A waveguide of width 3 with one bulge

x | 0 | 1 | 4 | 6 | 9 | 11 | 12 | 16 | 18 | 24 | 27 | 33
ceiling | 3 | 3 | 5 | 7 | 6 | 3 | 2 | 3 | 2 | 1 | 3 | 5
floor | 0 | 1 | 0 | 1 | 1 | 0 | 1 | 0 | 1 | 0 | 1 | 2

Two hard walls run straight between these heights, and level beyond them. Bound the eigenvalues λₙ of −∇² below the continuum.

Bounds are rounded outwards (lower ones down, upper ones up), and all levels with the potential V are rounded down. Gaps and percentages come from the printed numbers.

The continuum's edge is π²/9 = 1.096623. A cross-section of width w costs at least V = π²/w², so the lowest level of −f″ + Vf is a lower bound. Trial states f(x) times the local transverse ground state instead see W = V + (π²(a² + ab + b²)/3 + (a − b)²/4)/w², where a and b are the floor's and ceiling's slopes. So every level of −f″ + Wf is an upper bound (Born–Huang).

x | w | a, b | Ww²
0 to 1 | 3 to 2 | 1, 0 | 4π²/3 + 1/4 = 13.41
1 to 4 | 2 to 5 | −1/3, 2/3 | 10π²/9 + 1/4 = 11.22
4 to 6 | 5 to 6 | 1/2, 1 | 19π²/12 + 1/16 = 15.69
6 to 9 | 6 to 5 | 0, −1/3 | 28π²/27 + 1/36 = 10.26
9 to 11 | 5 to 3 | −1/2, −3/2 | 25π²/12 + 1/4 = 20.81
11 to 12 | 3 to 1 | 1, −1 | 4π²/3 + 1 = 14.16
12 to 16 | 1 to 3 | −1/4, 1/4 | 49π²/48 + 1/16 = 10.14
16 to 18 | 3 to 1 | 1/2, −1/2 | 13π²/12 + 1/4 = 10.94
18 to 24 | 1 | −1/6, −1/6 | 37π²/36 = 10.14
24 to 27 | 1 to 2 | 1/3, 2/3 | 34π²/27 + 1/36 = 12.46
27 to 33 | 2 to 3 | 1/6, 1/3 | 115π²/108 + 1/144 = 10.52

At the energy edge − κ², the solution that decays on the left starts with f′/f = κ. By Sturm, a level lies lower exactly if f has a node or ends with f′/f < −κ. In unit steps, integrate with each step's least V at κ = 0.83, and with its largest W at κ = 0.7. The integration carries unrounded values.

to x | w there | least V | f′/f | largest W | f′/f
1 | 2 | 1.097 | 0.830 | 3.352 | 1.609
2 | 3 | 1.097 | 0.830 | 2.804 | 1.489
3 | 4 | 0.617 | 0.577 | 1.246 | 0.903
4 | 5 | 0.395 | 0.357 | 0.701 | 0.530
5 | 11/2 | 0.326 | 0.200 | 0.628 | 0.361
6 | 6 | 0.274 | 0.050 | 0.519 | 0.197
7 | 17/3 | 0.274 | −0.086 | 0.320 | −0.099
8 | 16/3 | 0.307 | −0.208 | 0.361 | −0.412
9 | 5 | 0.347 | −0.343 | 0.411 | −1.114
10 | 4 | 0.395 | −0.542 | 1.301 | −6.2
11 | 3 | 0.617 | −0.704 | 2.312 | node
12 | 1 | 1.097 | −0.328 | 14.159 | –
13 | 3/2 | 4.386 | 1.894 | 10.138 | –
14 | 2 | 2.467 | 1.458 | 4.506 | –
15 | 5/2 | 1.579 | 1.120 | 2.534 | –
16 | 3 | 1.097 | 0.878 | 1.622 | –
17 | 2 | 1.097 | 0.839 | 2.736 | –
18 | 1 | 2.467 | 1.393 | 10.942 | –
19 | 1 | 9.870 | 3.071 | 10.144 | –
20 | 1 | 9.870 | 3.076 | 10.144 | –
21 | 1 | 9.870 | 3.076 | 10.144 | –
22 | 1 | 9.870 | 3.076 | 10.144 | –
23 | 1 | 9.870 | 3.076 | 10.144 | –
24 | 1 | 9.870 | 3.076 | 10.144 | –
25 | 4/3 | 5.552 | 2.275 | 12.456 | –
26 | 5/3 | 3.553 | 1.786 | 7.007 | –
27 | 2 | 2.467 | 1.453 | 4.484 | –
28 | 13/6 | 2.102 | 1.312 | 2.629 | –
29 | 7/3 | 1.813 | 1.197 | 2.240 | –
30 | 5/2 | 1.579 | 1.095 | 1.932 | –
31 | 8/3 | 1.388 | 1.004 | 1.683 | –
32 | 17/6 | 1.229 | 0.922 | 1.479 | –
33 | 3 | 1.097 | 0.847 | 1.310 | –

The first ends above −0.83 with no node, so no level is below 0.4077. The second has a node, so λ₁ ≤ 0.6067. These and finer steps give these levels, where with V only the first is a bound:

step | levels with V | with W
1 | 0.4101, 0.7147, 1.0696 | 0.5968
1/4 | 0.4356, 0.7804 | 0.5556, 1.0042
1/32 | 0.4440, 0.8013 | 0.5455, 0.9782

Cutting off a lead 1.5 widths down with a Robin wall of coefficient κ leaves a tail that costs at least its threshold minus κ². So λₙ is at least the smaller of that and the cut region's n-th level, which finite elements bound by Lehmann–Goerisch. The same functions, with tails that decay at the rate κ, give upper bounds. Binding is the edge minus the upper bound.

n | κ | lower | upper | binding/edge | gap/binding
1 | 0.764 | 0.512697 | 0.512698 | 53.2% | 0.00017%
2 | 0.4262 | 0.914935 | 0.914937 | 16.6% | 0.0011%

Neumann cuts at x = 0 and 33 leave level 3 at or above 1.312, so exactly two levels lie below the edge. Of the binding energies of the first two, in steps of 1/32, V gives 112% and 163%, and W gives 94% and 65%.